A relativistic kinetic energy with a linear potential in three dimensions

(a) A particle in three dimensions has H = √(p² + M²) + V with M = 0 and V = 2r (ħ = c = 1). Enclose its lowest energy E₀.
(b) As in (a), with M = 1/2.
(c) As in (a), with M = 2.

Bounds are rounded outwards (lower ones down, upper ones up), and Kato's constant is rounded down. Gaps and percentages come from the rounded numbers as printed.

(a) As e^(−t|p|) preserves positivity, Barta's |p| ≥ (|p|φ)/φ holds for φ > 0. On the Poisson kernel b(b² + r²)^(−2), and on its integral over b, |p| acts as −∂/∂b.

Kato's inequality has the constant 2/π > 5/8 here, so |p| ≥ (5/8)/r. With U = V + (5/8)/r,
  r(U − 11/5) = 2r² − 11r/5 + 5/8 = 2(r − 11/20)² + 1/50 ≥ 0
so E₀ ≥ 11/5 = 2.2.

φ = (4/9 + r²)^(−1) gives |p| ≥ (4/3)/(4/9 + r²). With U = V + (4/3)/(4/9 + r²),
  (9r² + 4)(U − 141/50) = 18r³ − 1269r²/50 + 8r + 18/25 = 18r(r − 3/4)² + (81/50)(r − 2/3)² + 7r/200 ≥ 0
so E₀ ≥ 141/50 = 2.82.

φ = (1 + r²)^(−2) gives |p| ≥ (3 − r²)/(1 + r²). With U = V + (3 − r²)/(1 + r²),
  (r² + 1)(U − 3) = 2r³ − 4r² + 2r = 2r(r − 1)² ≥ 0
so E₀ ≥ 3.

Upper bound. The state ψ = e^(−a²r²/2) has ⟨H⟩ = 2a/√π + 4/(√π·a). That is least near a = 1.41, and a = 3/2 gives E₀ ≤ 3/√π + 8/(3√π) = 17/(3√π) < 3.198.

So 3.000 ≤ E₀ ≤ 3.198, a gap of 6.3% of the height above M + min V (3.16). Numerically (uncertified) E₀ ≈ 3.1569. On the same scale the lower bounds 2.200, 2.820 and 3.000 miss it by 30%, 11% and 5.0%, and the upper by 1.3%.

(b) By Cauchy–Schwarz, √(p² + M²) ≥ k|p| + M√(1 − k²) for 0 ≤ k ≤ 1.

Kato's inequality has the constant 2/π > 5/8 here, so |p| ≥ (5/8)/r. With k = 12/13 and U = V + (12/13)((5/8)/r),
  r(U − 17/8) = 2r² − 17r/8 + 15/26 = 2(r − 17/32)² + 83/6656 ≥ 0
so E₀ ≥ 17/8 + 5/26 = 241/104 > 2.31.

φ = (4/9 + r²)^(−1) gives |p| ≥ (4/3)/(4/9 + r²). With k = 24/25 and U = V + (24/25)((4/3)/(4/9 + r²)),
  (9r² + 4)(U − 69/25) = 18r³ − 621r²/25 + 8r + 12/25 = 18r(r − 7/10)² + (9/25)(r − 41/36)² + 47/3600 ≥ 0
so E₀ ≥ 69/25 + 7/50 = 29/10 = 2.9.

φ = (1521/1600 + r²)^(−2) gives |p| ≥ (117/40 − 40r²/39)/(1521/1600 + r²). With k = 24/25 and U = V + (24/25)((117/40 − 40r²/39)/(1521/1600 + r²)),
  (1600r² + 1521)(U − 117/40) = 3200r³ − 81320r²/13 + 3042r + 351/8 = 3200r(r − 1)² + (1880/13)(r − 1027/1880)² + 169/235 ≥ 0
so E₀ ≥ 117/40 + 7/50 = 613/200 > 3.06.

Upper bound. The state ψ = e^(−a²r²/2) has ⟨H⟩ ≤ √(3a²/2 + 1/4) + 4/(√π·a), by concavity of the root. That is least near a = 1.39, and a = 3/2 gives E₀ ≤ √58/4 + 8/(3√π) < 3.41.

So 3.06 ≤ E₀ ≤ 3.41, a gap of 13% of the height above M + min V (2.75). Numerically (uncertified) E₀ ≈ 3.252. On the same scale the lower bounds 2.31, 2.90 and 3.06 miss it by 34%, 13% and 7.0%, and the upper by 5.7%.

(c) Kato's inequality has the constant 2/π > 5/8 here, so |p| ≥ (5/8)/r. With k = 3/5 and U = V + (3/5)((5/8)/r),
  r(U − 5/3) = 2r² − 5r/3 + 3/8 = 2(r − 5/12)² + 1/36 ≥ 0
so E₀ ≥ 5/3 + 8/5 = 49/15 > 3.26.

φ = (1/4 + r²)^(−1) gives |p| ≥ 1/(1/4 + r²). With k = 3/5 and U = V + (3/5)(1/(1/4 + r²)),
  (4r² + 1)(U − 109/50) = 8r³ − 218r²/25 + 2r + 11/50 = 8r(r − 3/5)² + (22/25)(r − 1/2)² ≥ 0
so E₀ ≥ 109/50 + 8/5 = 189/50 = 3.78.

φ = (361/625 + r²)^(−2) gives |p| ≥ (57/25 − 25r²/19)/(361/625 + r²). With k = 3/5 and U = V + (3/5)((57/25 − 25r²/19)/(361/625 + r²)),
  (625r² + 361)(U − 23/10) = 1250r³ − 73375r²/38 + 722r + 247/10 = 1250r(r − 4/5)² + (1170/19)(r − 19/30)² + 15r²/2 ≥ 0
so E₀ ≥ 23/10 + 8/5 = 39/10 = 3.9.

Upper bound. The state ψ = e^(−a²r²/2) has ⟨H⟩ ≤ √(3a²/2 + 4) + 4/(√π·a), by concavity of the root. That is least near a = 1.62, and a = 3/2 gives E₀ ≤ √118/4 + 8/(3√π) < 4.23.

So 3.90 ≤ E₀ ≤ 4.23, a gap of 15% of the height above M + min V (2.14). Numerically (uncertified) E₀ ≈ 4.143. On the same scale the lower bounds 3.26, 3.78 and 3.90 miss it by 41%, 17% and 11%, and the upper by 4.1%.